Temple's bound with a proved gap for quinazoline in the Hubbard model

The molecule is C₈H₆N₂, with the SMILES c1ccc2ncncc2c1. Its 10 heavy atoms, numbered in that order, have one π orbital each, and the 11 bonds are 1–2–…–10, 1–10 and 4–9. The Hamiltonian is H = −t Σ hᵢⱼ + Σ εᵢnᵢ + U Σ nᵢ↑nᵢ↓, where hᵢⱼ = Σσ (c†ᵢσ cⱼσ + h.c.) hops along a bond. Here t = 1 and U = 0.5, so energies are in units of t. The site energy εᵢ is −0.5 on nitrogens 5 and 7, and 0 elsewhere.

With 10 π electrons and total spin 0, this finite lattice model has 19,404 multiplets, with energies E₀ ≤ E₁ ≤ …. We bound E₀ from both sides, using only products of the Hamiltonian with vectors.

Bounds are rounded outwards: lower ones (including Temple's ρ) down, and upper ones (the mean energies) up. Differences and percentages come from the printed numbers.

Temple's inequality says that a state with mean energy m and variance σ² gives E₀ ≥ m − σ²/(ρ − m), provided that m < ρ ≤ E₁. It follows from ⟨(H − E₀)(H − ρ)⟩ ≥ 0. A Ritz value for E₁ is an upper bound, so it can't serve as ρ. But the repulsion is positive, so no level Eⱼ falls as U grows, with the site energies held fixed, and at U = 0 all are known. The Hückel levels are −2.3991, −1.7502, −1.4359, −1.0785, −0.7323, 0.4949, 0.9168, 1.2294, 1.5074 and 2.2474. Listing their occupations from the lowest up, the free singlets begin:

level | occupations | energy
E₀ | 22222 | −14.7920
E₁ | 222211 | −13.5648
E₂ | 222121 | −13.2186
E₃ | 2222101 | −13.1429
E₄ | 221221 | −12.8612
E₅ | 22221001 | −12.8303

The free E₁ gives ρ = −13.565, but at U = 0.5 the best trial state has m = −13.565588, which leaves little room. So start from E₄ ≥ −12.862 and raise U in steps, with the start and the steps planned from the numerical low spectrum up to the final U. Eⱼ ≥ x means that at most j levels lie below x, so finding i of them in a window under x leaves at most j − i below the window, there and at all larger U. Residuals verify each value to 10⁻⁴ (0.08 s in all, without the planning).

U | known | eigenvalues found below that | conclusion
0.1 | E₄ ≥ −12.862 | −12.8870, −12.9623 | E₂ ≥ −12.963
0.2 | E₂ ≥ −12.963 | −13.0407 | E₁ ≥ −13.041

So ρ = −13.041 is valid at U = 0.5, whereas such a chain from E₂ is estimated to end near −13.30. The trial states are Lanczos vectors grown from the free ground singlet, which has Σ⟨nᵢ↑nᵢ↓⟩ = 0.252 + 0.235 + 0.258 + 0.218 + 0.374 + 0.177 + 0.363 + 0.172 + 0.253 + 0.237 = 2.539, and so m ≈ −14.7920 + 0.5×2.539. The tridiagonal matrix begins with −13.52, −7.98, −7.40, −5.03, −4.94 on its diagonal and 0.46, 1.57, 2.92, 3.89 beside it. Lehmann's bound is Temple's for the vector of the same Krylov space that makes it highest. Widths are shares of the 0.0436 that m gains in all.

Lanczos steps | m ≥ E₀ | σ² | ρ − m | Temple | width | Lehmann | width
0 | −13.522 | 0.216 | 0.481 | −13.98 | 1050% | −13.98 | 1050%
1 | −13.5616 | 0.0171 | 0.5206 | −13.595 | 77% | −13.592 | 70%
2 | −13.5646 | 0.00443 | 0.5236 | −13.5731 | 19% | −13.5711 | 15%
3 | −13.56524 | 0.00135 | 0.52424 | −13.5679 | 6.1% | −13.5671 | 4.3%
4 | −13.56545 | 0.000584 | 0.52445 | −13.5666 | 2.6% | −13.56611 | 1.5%
6 | −13.5655649 | 0.000108 | 0.5245649 | −13.56578 | 0.49% | −13.56568 | 0.26%
8 | −13.565583 | 0.000029 | 0.524583 | −13.565639 | 0.13% | −13.565609 | 0.060%
10 | −13.565588 | 0.0000054 | 0.524588 | −13.565599 | 0.025% | −13.565594 | 0.014%

Taking E₀ ≈ −13.565588, after no steps the upper bound is off by 0.044 and Temple's by 0.41. The inequality allows the admixed states to sit at ρ, 0.525 above E₀, while their typical excitation energy σ²/(m − E₀) is 0.216/0.044 ≈ 4.9. The numerical E₁ ≈ −12.279 in place of ρ would narrow Temple's last bracket by a factor of 2.45. Temple's last bound is −13.565599, and Lehmann's best gives −13.565594 ≤ E₀ ≤ −13.565588. This singlet is nondegenerate, with the next at least 0.524588 higher.